Four estimates tested against bounds for two electrons on a bow tie

The bonds ⟨ij⟩ are 1–2, 1–3, 2–3, 3–4, 3–5, 4–5. An up and a down electron hop with amplitude −t, and have energy U on the same site and V on bonded sites. On which side of the lowest eigenvalue E₀ do the usual estimates from three moments of a state φ fall?
  (a) t = 1; U = 2; V = 0; φ is built from a configuration of lowest energy
  (b) t = 2 on 1–2, 4–5 and 1 elsewhere; U = 2; V = −1; φ is built from a configuration of lowest energy
  (c) t = 1 on 1–2, 4–5 and 2 elsewhere; U = 4; V = 1; φ is built from a configuration of lowest energy

Bounds are rounded outwards (lower ones down, upper ones up), while estimates and Ritz values are rounded to the nearest. Percentages come from the rounded numbers as printed.

(a) Let ψ depend on the particles' sites, in the order named. No off-diagonal element is positive, so by Perron–Frobenius some ground state is nonnegative and has every symmetry. Up to the site permutations (1 4 2 5) and (1 2), and exchanging the electrons, the amplitudes (with their weights) are ψ₁ on [1,1] (4), ψ₂ on [1,2] (4), ψ₃ on [1,3] (8), ψ₄ on [1,4] (8), ψ₅ on [3,3] (1). The weight w counts the configurations that share an amplitude. H is symmetric for the squared norm Σ wψ², and ⟨H⟩ = Σ wψ(Hψ)/Σ wψ². On the amplitudes, H acts as
  (Hψ)₁ = 2ψ₁ − 2ψ₂ − 2ψ₃
  (Hψ)₂ = −2ψ₁ − 2ψ₃
  (Hψ)₃ = −ψ₁ − ψ₂ − ψ₃ − 2ψ₄ − ψ₅
  (Hψ)₄ = −2ψ₃ − 2ψ₄
  (Hψ)₅ = −8ψ₃ + 2ψ₅

φ = (0, 1, 0, 0, 0) has Hφ = (−2, 0, −1, 0, 0) and H²φ = (−2, 6, 3, 2, 8). Its means of H, H² and H³ are 0/4, 24/4, −8/4, so its energy is η = 0, with variance σ² = 6 and third central moment κ = −2. In the span of φ and Hφ, the Ritz values are η + y ± √(y² + σ²) with y = κ/(2σ²), here −1/6 ± √(1/36 + 6) ≈ −2.622, 2.288, and φ's squared overlap with the lower state is p = [1 + y/√(y² + σ²)]/2 ≈ 0.466.

For any positive ψ, the lowest level is a weighted average of the entry-by-entry ratios Hψ/ψ, as the overlap of ψ with that nonnegative ground state shows. So the least ratio is a lower bound (Barta), while ⟨H⟩ is an upper bound. ψ = (23, 30, 47, 34, 56) gives Hψ = (−108, −140, −224, −162, −264), with ratios of about −4.70, −4.67, −4.77, −4.76, −4.71. The least gives E₀ ≥ −224/47 ≥ −4.7660, and ⟨H⟩ = (−9936 − 16800 − 84224 − 44064 − 14784)/(2116 + 3600 + 17672 + 9248 + 3136) ≤ −4.7469.

Hence −4.7660 ≤ E₀ ≤ −4.7469, a gap of 0.40% of the trial energy's depth below the best unsymmetrized configuration (at 0). Numerically (uncertified) E₀ ≈ −4.7472, so the lower bound has 98% of the slack.

Set against that enclosure, the estimates from φ (with the Ritz values and p unrounded) are
  Weinstein, η − σ: −2.449, above E₀
  Temple, η − σ²/(β − η) with the upper Ritz value for β: −2.622, above E₀
  Davidson, which multiplies the lower Ritz value's gain on η by 2 − p: −4.022, above E₀
  connected moments, η − σ⁴/κ: 18.000, above E₀
Temple's formula has returned the lower Ritz value, an upper bound: it needs a β that is at most the second level. Weinstein's interval η ± σ always holds some level, but here not the lowest.

(b) Now
  (Hψ)₁ = 2ψ₁ − 4ψ₂ − 2ψ₃
  (Hψ)₂ = −4ψ₁ − ψ₂ − 2ψ₃
  (Hψ)₃ = −ψ₁ − ψ₂ − 3ψ₃ − 2ψ₄ − ψ₅
  (Hψ)₄ = −2ψ₃ − 4ψ₄
  (Hψ)₅ = −8ψ₃ + 2ψ₅

φ = (0, 1, 0, 0, 0) has Hφ = (−4, −1, −1, 0, 0) and H²φ = (−2, 19, 8, 2, 8). Its means of H, H² and H³ are −4/4, 76/4, −108/4, so η = −1, with σ² = 18 and κ = 28. The Ritz values are −2/9 ± √(49/81 + 18) ≈ −4.536, 4.091, and p ≈ 0.590.

ψ = (26, 34, 45, 33, 42) gives Hψ = (−174, −228, −303, −222, −276), with ratios of about −6.69, −6.71, −6.73, −6.73, −6.57. The least gives E₀ ≥ −101/15 ≥ −6.7334, and ⟨H⟩ = (−18096 − 31008 − 109080 − 58608 − 11592)/(2704 + 4624 + 16200 + 8712 + 1764) ≤ −6.7163.

Hence −6.7334 ≤ E₀ ≤ −6.7163, a gap of 0.30% of the trial energy's depth below the best unsymmetrized configuration (at −1). Numerically E₀ ≈ −6.7165, so the lower bound has 99% of the slack.

Set against that enclosure, the estimates from φ (with the Ritz values and p unrounded) are
  Weinstein: −5.243, above E₀
  Temple: −4.536, above E₀
  Davidson: −5.985, above E₀
  connected moments: −12.571, below E₀

(c) Now
  (Hψ)₁ = 4ψ₁ − 2ψ₂ − 4ψ₃
  (Hψ)₂ = −2ψ₁ + ψ₂ − 4ψ₃
  (Hψ)₃ = −2ψ₁ − 2ψ₂ − 4ψ₄ − 2ψ₅
  (Hψ)₄ = −4ψ₃ − 2ψ₄
  (Hψ)₅ = −16ψ₃ + 4ψ₅

φ = (0, 0, 0, 1, 0) has Hφ = (0, 0, −4, −2, 0) and H²φ = (16, 16, 8, 20, 64). Its means of H, H² and H³ are −16/8, 160/8, −576/8, so η = −2, with σ² = 16 and κ = 32. The Ritz values are −1 ± √(1 + 16) ≈ −5.123, 3.123, and p ≈ 0.621.

ψ = (11, 14, 24, 17, 33) gives Hψ = (−80, −104, −184, −130, −252), with ratios of about −7.27, −7.43, −7.67, −7.65, −7.64. The least gives E₀ ≥ −23/3 ≥ −7.6667, and ⟨H⟩ = (−3520 − 5824 − 35328 − 17680 − 8316)/(484 + 784 + 4608 + 2312 + 1089) ≤ −7.6175.

Hence −7.6667 ≤ E₀ ≤ −7.6175, a gap of 0.65% of the trial energy's depth below the best unsymmetrized configuration (at 0). Numerically E₀ ≈ −7.6187, so the lower bound has 98% of the slack.

Set against that enclosure, the estimates from φ (with the Ritz values and p unrounded) are
  Weinstein: −6.000, above E₀
  Temple: −5.123, above E₀
  Davidson: −6.306, above E₀
  connected moments: −10.000, below E₀